Sturmian bounds for LiH₄⁶⁺ as a centred square

Nucleus 1 (charge 3) is at (0,0,0); nuclei 2–5 (charge 1) are at height z = 0, 1.5 from the z axis, at azimuths 0°, 90°, 180° and 270°. They are held fixed. An electron in ℝ³, at distances r₁, …, r₅ from them, has H = −½Δ − 3/r₁ − 1/r₂ − 1/r₃ − 1/r₄ − 1/r₅ in atomic units. We enclose its ground energy E.

Bounds are rounded outwards (lower ones down, upper ones up), and the ratios Mv/v up for E's lower bound and down for its upper one. Gaps and percentages of −E come from the printed bounds.

The point group D₄h makes the sites within {2–5} equivalent. The table gives the distances Rᵢⱼ, the potential of the other charges Zⱼ, and ⟨H⟩ (rounded up) in each nucleus's own 1s orbital. Distances, overlaps and matrices are shown rounded, but used unrounded.
site | to 1 | to 2 | to 3 | to 4 | to 5 | Σ Zⱼ/Rᵢⱼ | 1s energy
1 | 0 | 1.5 | 1.5 | 1.5 | 1.5 | 2.67 | −7.16
2 | 1.5 | 0 | 2.12 | 3 | 2.12 | 3.28 | −3.48
Site 1 gives E ≤ −7.16, and merging all 7 units of charge gives E ≥ −24.5.

In the inner product of −½Δ + k²/2, k/rᵢ = Σₙ Pᵢₙ/n, where Pᵢₙ projects on the n² Sturmians of shell n about site i (hydrogen orbitals, all with exponent k). So H ≥ −k²/2 exactly when K = Σ ZᵢPᵢₙ/n is at most k (Birman–Schwinger). Past shell N, replacing 1/n by 1/(N+1) raises K and gives a lower bound on E, while replacing it by 0 gives an upper bound. As Σₙ Pᵢₙ = 1, either leaves a finite matrix.

For N = 1, K ≤ 3.5 + ½Σ ZᵢPᵢ₁, and that sum's nonzero eigenvalues are those of Mᵢⱼ = S(Rᵢⱼ)Zⱼ, with the overlap S(R) = (1+kR)e^(−kR). For a positive v, the top one lies between the least and greatest (Mv)ᵢ/vᵢ (Collatz–Wielandt). At k = 5.1, S(1.5) = 0.0041 and the rest are under 0.0005. With v = 1 the greatest ratio is 3.017. So K ≤ 3.5 + 3.017/2 ≤ 5.1, and E ≥ −13.005.
For the upper bound, K ≥ Σ ZᵢPᵢ₁. At k = 3, S(1.5) = 0.061, S(2.12) = 0.013 and S(3) = 0.0012. Here are M, with its columns summed over equivalent sites, and a v:
M | 1 | 2–5 | v | Mv/v
1 | 3 | 0.244 | 11 | 3.022
2 | 0.183 | 1.027 | 1 | 3.042
So K reaches 3.022 ≥ 3, and E ≤ −4.5.

For N = 2, K ≤ 7/3 + Σ Zᵢ(2Pᵢ₁/3 + Pᵢ₂/6). The ground state is positive, hence symmetric, which leaves 5 functions: the 1s, the 2s and the 2p that points away from the centroid, each summed over equivalent sites and divided by the root of their number. With w = kR, overlaps along a bond are e^(−w) times −2w²/3 (1s, 2s), 1+w−2w²/3+w³/3 (2s, 2s), 2w(1+w)/3 (1s, facing 2p), w(1+w−w²)/3 (2s, facing 2p), 1+w−w³/3 (parallel 2pσ) and 1+w+w²/3 (2pπ). At k = 4.4, let G be the Gram matrix, and d be 4.4 − 7/3 divided by 2Zᵢ/3 or Zᵢ/6. Then G ≤ diag(d) proves K ≤ k.
G | 1s on 1 | 2s on 1 | 1s on 2–5 | 2s on 2–5 | 2p on 2–5 | d
1s on 1 | 1.000 | 0.000 | 0.021 | −0.079 | −0.091 | 31/30
2s on 1 | 0.000 | 1.000 | −0.079 | 0.202 | 0.215 | 62/15
1s on 2–5 | 0.021 | −0.079 | 1.002 | −0.010 | −0.008 | 3.1
2s on 2–5 | −0.079 | 0.202 | −0.010 | 1.041 | 0.031 | 12.4
2p on 2–5 | −0.091 | 0.215 | −0.008 | 0.031 | 1.028 | 12.4
diag(d) − G has the positive pivots 0.0333, 3.13, 2.08, 11.2 and 11.1, so E ≥ −9.68.

More shells, with k tuned, give these bounds in interval arithmetic. Only functions invariant under D₄h are needed, as the ground state is positive.
N | functions | tail 7/(N+1) | lower | upper | gap/(−E) | time
1 | 2 | 7/2 | −12.6 | −4.5 | 113% | 20 ms
2 | 5 | 7/3 | −9.41 | −4.92 | 63% | 20 ms
3 | 11 | 7/4 | −8.14 | −5.69 | 34% | 20 ms
4 | 19 | 7/5 | −7.64 | −6.42 | 17% | 20 ms
6 | 48 | 1 | −7.34 | −6.91 | 6.0% | 30 ms
8 | 96 | 7/9 | −7.26 | −7.04 | 3.1% | 30 ms
12 | 271 | 7/13 | −7.199 | −7.123 | 1.1% | 80 ms
16 | 584 | 7/17 | −7.184 | −7.146 | 0.53% | 0.4 s
20 | 1075 | 1/3 | −7.178 | −7.156 | 0.31% | 1.7 s
From N = 12 to 20 the gap falls like N^−2.4. At N = 20 the printed upper bound still doesn't beat site 1's single orbital, −7.16. An uncertified Ritz calculation in 224 Gaussians gives −7.169.

A cut only misprices the weight beyond it. Here, uncertified, are the N = 20 trial state's weights ⟨Pᵢₙ⟩ in percent, the Gaussians' ⟨1/rᵢ⟩ = −∂E/∂Zᵢ, and the same derivative of the N = 2 lower bound.
site | n=1 | 2 | 3 | 4 | 5 | 6 | n>6 | ⟨1/rᵢ⟩ | at N=2
1 | 94.4 | 5.4 | 0.2 | <0.1 | <0.1 | <0.1 | <0.1 | 3.00 | 4.30
2 | 0.3 | 3.1 | 15.1 | 28.7 | 19.6 | 8.6 | 24.6 | 0.668 | 1.44
So ⟨−½Δ⟩ ≈ −7.169 + 3×3.00 + 4×0.668 ≈ 4.5. Cutting only some sites from 16 shells to 2 drops the lower bound from −7.184 to −9.405 for {2–5} (31% of −E) and −7.185 for {1} (0.014%).

Changing the charge of {1}, at N = 16:
charge | E
0.75 | [−2.7761, −2.7747]
1.5 | [−3.7709, −3.7673]
2.25 | [−5.207, −5.192]
3 | [−7.184, −7.146]
3.75 | [−9.729, −9.653]
4.5 | [−12.85, −12.71]
E is concave in it, with slope −⟨1/r₁⟩. So the chords from 3 to 2.25 and 3.75 prove 2.5 ≤ ⟨1/r₁⟩ ≤ 3.45.